Grand potential of free fermions on a three-dimensional net with coordination 4, 6 and 8 at T = 1

The infinite net has sites A, B and C in each cell (r₁,r₂,r₃). The bonds are A–A(1,0,0), A–B, A–B(0,0,−1), A–C(0,−1,0), A–C(0,−1,−1), B–B(1,0,0), B–B(1,0,1), B–C, B–C(0,0,−1) and their translates, where a bare letter means cell 0. Spinless fermions hop with the one-particle matrix h, whose elements are −1 on every bond, with site energies 2 measured from the chemical potential. With Boltzmann's constant 1, bound W = 1 − T ln 2 − Ω, where Ω is the grand potential per site.

Bounds are rounded outwards (lower ones down, upper ones up), and the gaps between them come from the printed numbers.

Over h's eigenvalues ε, Ω = ⟨ε⟩/2 − T⟨ln 2cosh(ε/2T)⟩. So W is the mean of g(x) = ln cosh((1/2)√x) over the spectrum of x = h². As a sum of T ln(1 + x/ν²) over Matsubara frequencies ν, g has derivatives of alternating sign. The absolute entries of h map the site weights (2, 3, 2) to (18, 26, 14), at most 9 times as much, so x ≤ 81.

Summing the squares in a row of hᵏ gives the diagonal of h²ᵏ.
At A, h²: 2² + 6×1² = 10; h⁴: 10² + 6×4² + 2×3² + 6×2² + 12×1² = 250; h⁶: 44² + 2×32² + 2×26² + 2×23² + 2×18² + 6×12² + 2×7² + 16×6² + 6×5² + 6×4² + 8×3² + 4×2² + 18×1² = 8932.
At B, h²: 2² + 8×1² = 12; h⁴: 12² + 10×4² + 2×3² + 8×2² + 14×1² = 368; h⁶: 56² + 2×35² + 2×34² + 2×32² + 2×27² + 2×24² + 2×18² + 8×12² + 2×8² + 2×7² + 18×6² + 6×5² + 6×4² + 14×3² + 4×2² + 18×1² = 15636.
At C, h²: 2² + 4×1² = 8; h⁴: 8² + 4×4² + 6×2² + 12×1² = 164; h⁶: 32² + 2×27² + 2×23² + 6×12² + 12×6² + 8×5² + 6×4² + 10×3² + 6×2² + 18×1² = 5264.

For k = 0, 1, …, the moments mₖ = ⟨xᵏ⟩ begin 1, 10, 782/3, 9944, 459194, 70470460/3, 3830183312/3, 216666945532/3. The means of (81 − x)xᵏ begin 71, 1648/3, 11170, 346270, 41113682/3, 1877923948/3.

A Gauss, Radau or Lobatto rule replaces the spectrum by a few weighted nodes with the same moments up to order K, fixing none, one or both ends of x's range as nodes. The others are the roots of a polynomial that is orthogonal under the weight which vanishes at those ends. The rule integrates a Hermite interpolant of g, whose remainder has one sign, so rules with a node at 0 give lower bounds and the others upper bounds.
K = 1: Lobatto gives (71/81) g(0) + (10/81) g(81), so W ≥ 0.469.
   Gauss gives g(10), so W ≤ 0.930.
K = 2: Radau gives (241/391) g(0) + (150/391) g(391/15), so W ≥ 0.715.
   Radau gives 0.9691 g(1648/213) + 0.03089 g(81) ≈ 0.734 + 0.118, so W ≤ 0.852.
K = 3: Lobatto gives 0.5430 g(0) + 0.4453 g(20.33) + 0.01167 g(81) ≈ 0 + 0.700 + 0.044, so W ≥ 0.744.
   Gauss, from the roots of 723x² − 33018x + 141718, gives 0.85574 g(4.7958) + 0.144255 g(40.8723) ≈ 0.43464 + 0.36137, so W ≤ 0.797.
K = 4: Radau, from the roots of 70859x² − 4499709x + 46830225, gives 0.43356 g(0) + 0.49748 g(13.12) + 0.068963 g(50.39) ≈ 0 + 0.569 + 0.197, so W ≥ 0.766.
   Radau, from the roots of x² − 37.5514x + 133.215, gives 0.80434 g(3.9665) + 0.19063 g(33.585) + 0.005029 g(81) ≈ 0.3463 + 0.4208 + 0.0191, so W ≤ 0.787.

Gaps are relative to the last row's midpoint, W ≈ 0.774, and some odd K are skipped.
K | W ≥ | W ≤ | gap/W
5 | 0.7696 | 0.7777 | 1.0%
6 | 0.7726 | 0.7761 | 0.45%
7 | 0.7733 | 0.7748 | 0.19%
8 | 0.77387 | 0.77451 | 0.083%
10 | 0.77408 | 0.77421 | 0.017%
12 | 0.774126 | 0.774151 | 0.0032%
14 | 0.7741348 | 0.7741398 | 0.00065%
These rules and 14 exact moments took 0.4 s. The high-temperature series begins 5/4 − 391/288 + 1243/360 − 3903149/322560 ≈ −8.755, with growing terms. At K = 8, knowing only x ≤ 162 gives W ≤ 0.77465, and having no ceiling W ≤ 0.77477, which multiply the gap by 1.2 and 1.4.

Now reverse the hopping's sign on the B–B(1,0,1) bonds.
At A, h²: 2² + 6×1² = 10; h⁴: 10² + 6×4² + 6×2² + 14×1² = 234; h⁶: 44² + 2×26² + 2×24² + 2×23² + 6×12² + 14×6² + 2×5² + 14×3² + 6×2² + 18×1² = 7084.
At B, h²: 2² + 8×1² = 12; h⁴: 12² + 8×4² + 6×2² + 16×1² = 312; h⁶: 56² + 2×27² + 2×26² + 2×24² + 2×23² + 6×12² + 16×6² + 14×3² + 8×2² + 26×1² = 9780.
At C, h²: 2² + 4×1² = 8; h⁴: 8² + 4×4² + 4×2² + 12×1² = 156; h⁶: 32² + 4×23² + 4×12² + 12×6² + 12×3² + 6×2² + 24×1² = 4304.
The moments become 1, 10, 234, 7056, 710318/3, 25268300/3, …, first differing at m₂. With the same K for both models, it takes K = 5 to prove that this lowers Ω, by W ≥ 0.7802 against the old bound, W ≤ 0.7777.